A one-dimensional cluster A₄B₂ with contact forces

The real line holds four bosons A of mass 3 and two bosons B of mass 2. H = Σpᵢ²/2mᵢ + Σgᵢⱼδ(xᵢ − xⱼ) over 15 pairs (ħ = 1), where g(AA) = −2, g(AB) = −1 and g(BB) = 2. Is A₄B₂ stable, and where is the bottom E of its spectrum?

Decimal bounds, including those on the margin of stability, are rounded outwards (lower ones down, upper ones up). Percentages come from the printed bounds.

A pair of reduced mass μ has the cusp exp(−κ|x|), with κ = −μg: κ(AA) = 2 × 3/2 = 3, κ(AB) = 1 × 6/5 = 6/5 and κ(BB) = −2 × 1 = −2. So A₂ is bound at −½ × 3 × 2 = −3 and AB is bound at −½ × 6/5 × 1 = −3/5.

Hall–Post: the internal kinetic energy is the sum of the pairs' relative ones with weights (mᵢ + mⱼ)/16, and each weight divides that pair's energy. Dropping the BB repulsion leaves E ≥ −6 × 3/(3/8) − 8 × (3/5)/(5/16) = −1584/25 = −63.3600.

Barta: E is at least the least Hψ/ψ of any positive ψ. The product ψ of the 15 cusps cancels every δ, and decays in each gap at the rate a = Σκ of the pairs spanning it. With vᵢ = −∂ᵢ ln ψ/mᵢ, the nine orderings up to reflection have
ordering | a | v | Hψ/ψ = −Σ½mv² | probability
AAAABB | 57/5, 84/5, 81/5, 48/5, 14/5 | −19/5, −9/5, 1/5, 11/5, 17/5, 7/5 | −1184/25 | 0.1388
AAABAB | 57/5, 84/5, 81/5, 59/5, 14/5 | −19/5, −9/5, 1/5, 11/5, 3, 7/5 | −1172/25 | 0.1129
AAABBA | 57/5, 84/5, 81/5, 59/5, 57/5 | −19/5, −9/5, 1/5, 11/5, 1/5, 19/5 | −1328/25 | 0.0277
AABAAB | 57/5, 84/5, 74/5, 59/5, 14/5 | −19/5, −9/5, 1, 1, 3, 7/5 | −1112/25 | 0.1236
AABABA | 57/5, 84/5, 74/5, 59/5, 57/5 | −19/5, −9/5, 1, 1, 1/5, 19/5 | −1268/25 | 0.0304
AABBAA | 57/5, 84/5, 74/5, 84/5, 57/5 | −19/5, −9/5, 1, −1, 9/5, 19/5 | −1376/25 | 0.0107
ABAAAB | 57/5, 59/5, 74/5, 59/5, 14/5 | −19/5, −1/5, −1, 1, 3, 7/5 | −1004/25 | 0.1760
ABAABA | 57/5, 59/5, 74/5, 59/5, 57/5 | −19/5, −1/5, −1, 1, 1/5, 19/5 | −232/5 | 0.0216
BAAAAB | 14/5, 59/5, 74/5, 59/5, 14/5 | −7/5, −3, −1, 1, 3, 7/5 | −848/25 | 0.3583
The least value, in AABBAA, proves E ≥ −1376/25 = −55.0400. The probabilities go as 1/Πa, halved for AABBAA, ABAABA and BAAAAB with no separate mirror image, and averaging with their unrounded values gives E ≤ −41.1903.

The v need not be a gradient. Squaring ∂ᵢ + mᵢvᵢ proves E ≥ −max Σ½mv² whenever the separation speeds of two neighbours, before and after their exchange, add up to at least −2g: 4 for AA, 2 for AB and −4 for BB. The optimum rounds to this, with v reversed and negated in mirror images.
ordering | v | Σ½mv²
AAAABB | −3.67, −1.67, 0.33, 2.33, 3, 1 | 42.6934
AAABAB | −3.7, −1.7, 0.3, 1.52, 2.85, 1.82 | 42.81155
AAABBA | −3.57, −1.57, 0.43, 2.14, 0.14, 3.17 | 42.7646
AABAAB | −3.67, −1.67, 0.16, 0.94, 2.94, 2.02 | 42.7835
AABABA | −3.58, −1.58, 0.64, 0.93, 0.52, 3.44 | 42.69695
AABBAA | −3.41, −1.41, 1, −1, 1.41, 3.41 | 42.8486
ABAAAB | −3.66, −1.18, −1.01, 0.99, 2.99, 2.19 | 42.69235
ABAABA | −3.58, −0.78, −1, 1, 0.78, 3.58 | 42.666
BAAAAB | −2.52, −3, −1, 1, 3, 2.52 | 42.7008
In AAAABB, for instance, AA has 2 × 2 = 4, AB has 0.67 + 1.33 = 2 with AAABAB and BB has 2 × (−2) = −4. Hence E ≥ −42.8486.

For an upper bound, let the rate in a gap depend freely on the two groups that it separates: a = 11.1 for A–A₃B₂, 4 for B–A₄B, 16.4 for A₂–A₂B₂, 12.8 for AB–A₃B, 9.7 for B₂–A₄, 16 for A₃–AB₂ and 15.7 for A₂B–A₂B.
ordering | probability, rounded to sum to 1 | v | Σ½mv² | contacts Σga
AAAABB | 0.1745 | −3.7, −53/30, 2/15, 2.1, 2.85, 2 | 43.98 | −22.2 − 32.8 − 32 − 9.7 + 8 = −88.7
AAABAB | 0.1322 | −3.7, −53/30, 2/15, 1.6, 44/15, 2 | 44.71 | −22.2 − 32.8 − 16 − 12.8 − 4 = −87.8
AAABBA | 0.0476 | −3.7, −53/30, 2/15, 1.6, 0.85, 3.7 | 49.06 | −22.2 − 32.8 − 16 + 25.6 − 11.1 = −56.5
AABAAB | 0.1348 | −3.7, −53/30, 0.35, 29/30, 44/15, 2 | 43.65 | −22.2 − 16.4 − 15.7 − 25.6 − 4 = −83.9
AABABA | 0.0486 | −3.7, −53/30, 0.35, 29/30, 0.85, 3.7 | 48.00 | −22.2 − 16.4 − 15.7 − 12.8 − 11.1 = −78.2
AABBAA | 0.0189 | −3.7, −53/30, 0.35, −0.35, 53/30, 3.7 | 50.68 | −22.2 − 16.4 + 31.4 − 16.4 − 22.2 = −45.8
ABAAAB | 0.1727 | −3.7, −0.85, −29/30, 29/30, 44/15, 2 | 40.97 | −11.1 − 12.8 − 31.4 − 25.6 − 4 = −84.9
ABAABA | 0.0311 | −3.7, −0.85, −29/30, 29/30, 0.85, 3.7 | 45.32 | −11.1 − 12.8 − 31.4 − 12.8 − 11.1 = −79.2
BAAAAB | 0.2396 | −2, −44/15, −29/30, 29/30, 44/15, 2 | 36.62 | −4 − 25.6 − 31.4 − 25.6 − 4 = −90.6
The unrounded entries give E ≤ −42.2268, and sums of 3, 8 and 24 such functions, which lack in–out correlation between identical particles, give −42.3462, −42.3842 and −42.3951 (1.2 s).

Against E ≤ −42.3951, relative gaps are 49% for Hall–Post, 30% for Barta and 0.79% for the unrounded v, whose bound is −42.7300 (30 ms). Dropping the BB repulsion lowers that to −46.314. Uncertified, the optimum's multipliers (and the trial state) give probability 0.179 (0.217) to BAAAAB, 0.215 (0.187) to AAAABB and 0.165 (0.171) to ABAAAB, the trial state's three likeliest orderings, while ⟨δ⟩ is 5.35 (5.33) for AA, 2.97 (2.98) for AB and 1.22 (1.49) for BB.

The same bound on the fragments gives thresholds of at least −38.0561 for B + A₄B, −30 for B₂ + A₄, at least −19.0261 for A + A₃B₂, at least −17.2290 for AB + A₃B, at least −13.0020 for A₃ + AB₂, at least −10.2872 for A₂B + A₂B and at least −9.2401 for A₂ + A₂B₂. So A₄B₂ is stable, by at least 4.3390, or about 10% of |E|.